Boundary terms in a cluster bound for the t–J model on the Bernal bilayer of honeycomb lattices at n = 5/8

Spin-½ electrons move on an infinite two-dimensional lattice with sites A, B, C and D in each cell, and the operators c are projected so that no site is doubly occupied. Each cell's bonds, with the far end's cell offset in brackets, are of two types:
  α (in the layers): A–B, C–D, B–A(1,0), D–C(1,0), B–A(0,1), D–C(0,1), with t = 1, J = 0.3
  β (between the layers): B–C, with t = 0.25, J = 0.02
Coordination numbers are 3 for A and D, and 4 for B and C.

  H = Σ_bonds [−t T_ij + J(S_i·S_j − (1/4) n_i n_j)],

with T_ij = Σ_σ (c†_iσ c_jσ + h.c.), n_i = n_i↑ + n_i↓ and S_i the spin at i. There are n = 5/8 electrons per site, or 5/2 per cell, and e is the ground-state energy per site.

Take the cluster A00 B00 C00 A01 B01 A10, with sites numbered 1 to 6 in that order. Sites are named by position, so B10 is site B of cell (1,0). Which equalities between the means of equivalent operators raise its lower bound on e most, starting from equal weights?

Bounds are rounded outwards (lower ones down, upper ones up). Gaps and percentages come from the printed numbers.

Averaging a ground state over the lattice's symmetries keeps its energy and gives equivalent terms equal means. The equivalent sites are A ~ D and B ~ C. So if a cluster operator h has the same total coefficient, for each type of term, as one cell of H − μ Σ n_i, then 4e − 2.5μ = ⟨h⟩, which is at least the lowest level λ of h over all sectors of particle number and Sᶻ. Each bound has its own best μ, and a cluster's means refer to a mixture of the lowest states of h with the right density. The cluster has the bonds α 12 24 26 45, β 23. Equal weights give
  h = −1.5(T_12 + T_24 + T_26 + T_45) − 0.25 T_23 + 0.45(S_1·S_2 + S_2·S_4 + S_2·S_6 + S_4·S_5) − 0.1125(n_1 n_2 + n_2 n_4 + n_2 n_6 + n_4 n_5) + 0.02 S_2·S_3 − 0.005 n_2 n_3 − μ[(2/3)(n_1 + n_2 + n_3 + n_4 + n_5 + n_6)],
and e ≥ −1.0687 at μ ≈ 0.06. The largest sector has 90 states. Some of the means that should agree are (uncertified)
  T_12 0.665, T_24 0.433, T_26 0.665, T_45 0.869;
  S_1·S_2 −0.179, S_2·S_4 −0.034, S_2·S_6 −0.179, S_4·S_5 −0.014;
  n_1 n_2 0.271, n_2 n_4 0.247, n_2 n_6 0.271, n_4 n_5 0.100;
  n_1 0.671, n_4 0.518, n_6 0.671;
  n_2 0.552, n_3 0.784, n_5 0.554.

Upper bounds come from trial states. Uncorrelated sites, filled at random, have energy −91/2048. A Fermi sea with one fixed spin direction on each site (a net spin of 0.31 per site) gives e ≤ −0.7022. Separate strips holding 6/7 of the bonds, in matrix-product states of bond dimension 120, give e ≤ −0.7171. A gap is the distance from a lower bound to −0.7171, relative to the energy −91/2048 + 0.7171 ≈ 0.6727 gained over the uncorrelated sites.

If operators F and G are equivalent in the lattice, a multiple of F − G may be added to h, and the best one forces ⟨F⟩ = ⟨G⟩. We write S_ij = ½ c†_i σ c_j + h.c. (σ being the Pauli matrices). For the five types of operator whose means disagree most, among simple ones on up to three orbitals, imposing just the most violated relation gives
  T_45 − T_24, with mean 0.436: e ≥ −1.0310;
  n_2 T_16 − n_2 T_46, with mean 0.413: e ≥ −1.0543;
  S_4·S_26 − S_6·S_12, with mean 0.380: e ≥ −1.0538;
  T_16 − T_46, with mean 0.344: e ≥ −1.0587;
  n_6 T_12 − n_1 T_24, with mean 0.297: e ≥ −1.0543.
Each step below makes such trials and keeps the best, reoptimizing all coefficients. An arrow is a translation, and ~ another symmetry.
step | F | G | their sites | ⟨F⟩, ⟨G⟩ before | both after | lower bound | its rise as a share of the starting gap
1 | T_45 | T_24 | A01 B01 ~ B00 A01 | 0.869, 0.433 | 0.638 | −1.0310 | 11%
2 | n_3 | n_2 | C00 ~ B00 | 0.776, 0.540 | 0.580 | −1.0099 | 6.0%
3 | n_2 T_16 | n_2 T_46 | B00 A00 A10 ~ B00 A01 A10 | 0.430, 0.102 | 0.268 | −1.0010 | 2.5%
4 | T_46 | T_14 | A01 A10 ~ A00 A01 | 0.447, 0.224 | 0.348 | −0.9965 | 1.3%
5 | T_13 | T_36 | A00 C00 ~ C00 A10 | 0.296, −0.125 | 0.072 | −0.9964 | 0.03%
6 | n_5 T_24 | n_2 T_45 | B01 B00 A01 ~ B00 A01 B01 | 0.479, 0.383 | 0.407 | −0.9891 | 2.1%
7 | n_6 | n_4 | A10 → A01 | 0.698, 0.572 | 0.615 | −0.9854 | 1.1%
8 | n_1 n_2 | n_2 n_4 | A00 B00 ~ B00 A01 | 0.359, 0.291 | 0.314 | −0.9836 | 0.5%
9 | n_2 S_4·S_5 | n_5 S_2·S_4 | B00 A01 B01 ~ B01 B00 A01 | −0.042, −0.082 | −0.064 | −0.9821 | 0.4%
10 | n_2 T_13 | n_2 T_34 | B00 A00 C00 ~ B00 C00 A01 | 0.069, −0.039 | 0.027 | −0.9818 | 0.1%
11 | S_2·S_45 | S_5·S_24 | B00 A01 B01 ~ B01 B00 A01 | −0.088, −0.116 | −0.098 | −0.9805 | 0.4%
12 | S_2·S_14 | S_2·S_16 | B00 A00 A01 ~ B00 A00 A10 | −0.214, −0.244 | −0.230 | −0.9792 | 0.4%

At step 2 the largest mismatch, 0.251 between n_2 T_16 and n_2 T_14, would have gained 0.0100, against 0.0211 for the one kept. Steps 3, 4, 5, 6, 9, 10, 11 and 12 bring in operators that h did not contain. Rounded to three decimals, the final certificate, at μ = 0.725, adds to h
  0.932(T_45 − T_24) + 0.478(n_3 − n_2) + 0.09(n_2 T_16 − n_2 T_46) + 0.006(T_46 − T_14) − 0.002(T_13 − T_36) + 0.48(n_5 T_24 − n_2 T_45) + 0.182(n_6 − n_4) + 0.229(n_1 n_2 − n_2 n_4) + 0.507(n_2 S_4·S_5 − n_5 S_2·S_4) + 0.009(n_2 T_13 − n_2 T_34) + 0.382(S_2·S_45 − S_5·S_24) + 0.336(S_2·S_14 − S_2·S_16).
With 0, 1, 2, … electrons the lowest levels are about 0.00, −4.03, −5.51, −5.729, −5.730, −5.727, −4.52. The proved minimum gives e ≥ [−5.7296 + 0.725 × 2.5]/4 ≥ −0.9793. A separate certificate, not shown, has less rounded coefficients, and its own minimum over all particle numbers gives −0.9792.

Optimizing the weights of H's terms imposes 13 relations and gives −0.9864. Whole families add to that:
family | more relations | lower bound | share of that gap closed
+ S_k·S_ij | 23 | −0.9771 | 3.5%
+ n_k S_i·S_j | 23 | −0.9777 | 3.2%
+ n_k T_ij | 23 | −0.9799 | 2.4%
+ S_i·S_j | 4 | −0.9822 | 1.6%
+ T_ij | 4 | −0.9832 | 1.2%
+ n_k n_i n_j | 6 | −0.9859 | 0.2%
+ n_i n_j | 4 | −0.9860 | 0.1%
+ the families on up to two orbitals together | 12 | −0.9812 | 1.9%
+ the families on up to three orbitals together | 87 | −0.9725 | 5.2%
The single families' largest mismatches at the optimized weights are S_6·S_24 −0.125 against S_1·S_26 −0.254; n_3 S_4·S_6 −0.030 against n_3 S_1·S_6 −0.127; n_1 T_34 0.154 against n_6 T_13 −0.068; S_4·S_6 −0.049 against S_1·S_6 −0.205; T_34 0.215 against T_13 −0.077; n_3 n_4 n_6 0.214 against n_1 n_3 n_6 0.204; n_1 n_4 0.387 against n_1 n_6 0.378.
The last row took 3 s from a warm start, and the twelve chosen relations reach 93% of its gain over their starting point.

The gap 0.2554 of the best bound splits among the terms of H by the difference of their uncertified means:
term | coefficient per site | mean in the bound | in the best trial state | part of the gap
T_ij on α bonds | −1.5 | 0.580 | 0.433 | 0.221
S_i·S_j on α bonds | 0.45 | −0.125 | −0.050 | 0.034
Four smaller terms, not listed, make up 0.0002.

Result: −0.9725 ≤ e ≤ −0.7171, a gap of 38%. The lower bound comes from adding the families on up to three orbitals together, by a separate certificate that is not shown. The best mean-field energy found, −0.7022, is too high by 0.0149 to 0.2703.